Delsarte–Yudin and Cohn–Woo three-point bounds for 23 axes on ℝP⁶ with the frame potential (1 − r²)³

N = 23 undirected axes in ℝ⁷ act as classical particles. Two at an angle θ have the distance r = sin θ. The energy E sums (1 − r²)³ over all 253 pairs, and E₀ is its minimum.

Bounds are rounded outwards (lower ones down, upper ones up). The percentages that pairs and triples leave or close come from the printed bounds.

With t = cos²θ, a pair has f(t) = t³. The zonal polynomials of ℝP⁶ are P₁ = (7t − 1)/6, P₂ = (33t² − 18t + 1)/16, P₃ = (143t³ − 143t² + 33t − 1)/32, P₄ = (4199t⁴ − 6188t³ + 2730t² − 364t + 7)/384, … By the addition theorem, each structure factor S_k = 1 + (2/23) Σ_pairs P_k(t) is a sum of squares. For h = Σ c_k P_k,
E = 264.5 c₀ − 11.5 h(1) + Σ_pairs (f − h) + 11.5 Σ_(k≥1) c_k S_k,
so E₀ ≥ 264.5 c₀ − 11.5 h(1) if h ≤ f and c₁, c₂, … ≥ 0.

Where should h touch f? The uniform moments are ⟨t^j⟩ = 1/7, 1/21, … If S₁ to S_m vanished, a particle's 22 partners would have Σ t^j = 23⟨t^j⟩ − 1 = 16/7, 2/21, … up to j = m. Rule m, the Gauss or Radau quadrature for these sums, puts w partners at each root t of a polynomial. As f's derivatives are nonnegative, its Hermite interpolant there is an h ≤ f. Each has c_k ≥ 0, and proves E₀ ≥ 11.5 Σ w f. The last column is the rule's own 1 + Σ w P_(m+1)(t), which no real configuration can make negative. All entries are calculated from the unrounded t and w.
m | polynomial | t (w) | f(t) | lower bound | S_(m+1)
1 | 77t − 8 | 0.104 (22) | 0.001121 | 0.2837 | 0.29
At m = 2 the rule needs w = −33 at t = 0. Rule 1 has S₃ = 1.7, S₄ = 0.55, S₅ = 1.2, S₆ = 1.0, S₇ = 0.91, and nothing negative up to k = 12, so by duality those degrees add nothing.

The tangent at t = 0.1 is, to 6 decimals,
h = 0.001 + 0.03(t − 0.1)
= −0.002 + 0.03t
= 0.002286 + 0.025714 P₁.
Here f − h = (t − 0.1)² f⁽²⁾(ξ)/2 ≥ 0, h(1) = 0.028 and E₀ ≥ 0.282.

Rule 1 needs equiangular axes with Σ_z (x·z)(z·y) = (23/7) x·y. Among the 21 triangles on a pair, positive minus negative products of cosines would number (9/7)/√t = 3.9888, so 12.4944 would be positive, which isn't an integer. About one particle, each of its partners would see others at azimuthal cosines 0.244 (×12.494), −0.476 (×8.506), so (from the unrounded values) their structure factors on S⁵ would start 0, 0, 0.43, 0.24, 2, 1.61.

For three distinct particles x, y, z let u = x·y, v = x·z, p = y·z − uv and q = (1 − u²)(1 − v²). The zonal polynomials of the azimuths about x become Q₀ = 1, Q₁ = p, Q₂ = (6p² − q)/5, Q₃ = (8p³ − 3pq)/5, Q₄ = (80p⁴ − 48p²q + 3q²)/35, Q₅ = (24p⁵ − 20p³q + 3pq²)/7, … Averaged over triples, for i, j of the parity of k, M_k[i, j] = 21⟨u^i v^j Q_k⟩ + ⟨u^(i+j) (1 − u²)^k⟩ is positive semidefinite, by the same addition theorem, and the Gram determinant requires q ≥ p². A semidefinite program adds this up to total degree D, and interval arithmetic verifies its bound (D = 20 lost precision and is left out).
D | moments | nearest shells t (w) with w > 0.06, uncertified | lower bound | seconds
8 | 14 | 0.1 (22) | no gain | 0.1
12 | 33 | 0.1 (22) | no gain | 0.5
16 | 63 | 0.1 (22) | no gain | 2.1

The best of 1000 numerical descents has, numerically, 4 kinds of site (15 + 6 + 1 + 1). Its pairs lie at t = 0.04311 (×15), 0.09360 (×60), 0.10368 (×45), 0.11267 (×15), 0.11460 (×15), 0.11492 (×60), 0.12012 (×6), 0.12725 (×30), 0.12788 (×6), 0.19760 (×1), where f = 8.012×10⁻⁵, 0.0008201, 0.001114, 0.001430, 0.001505, 0.001518, 0.001733, 0.002060, 0.002091, 0.007715 (at the unrounded t). Its verified energy gives 0.2837 ≤ E₀ ≤ 0.3282. Pairs alone leave 14% of the upper bound. Triples close 0% of that at D = 8, 0% at D = 12 and 0% at D = 16, leaving 14%.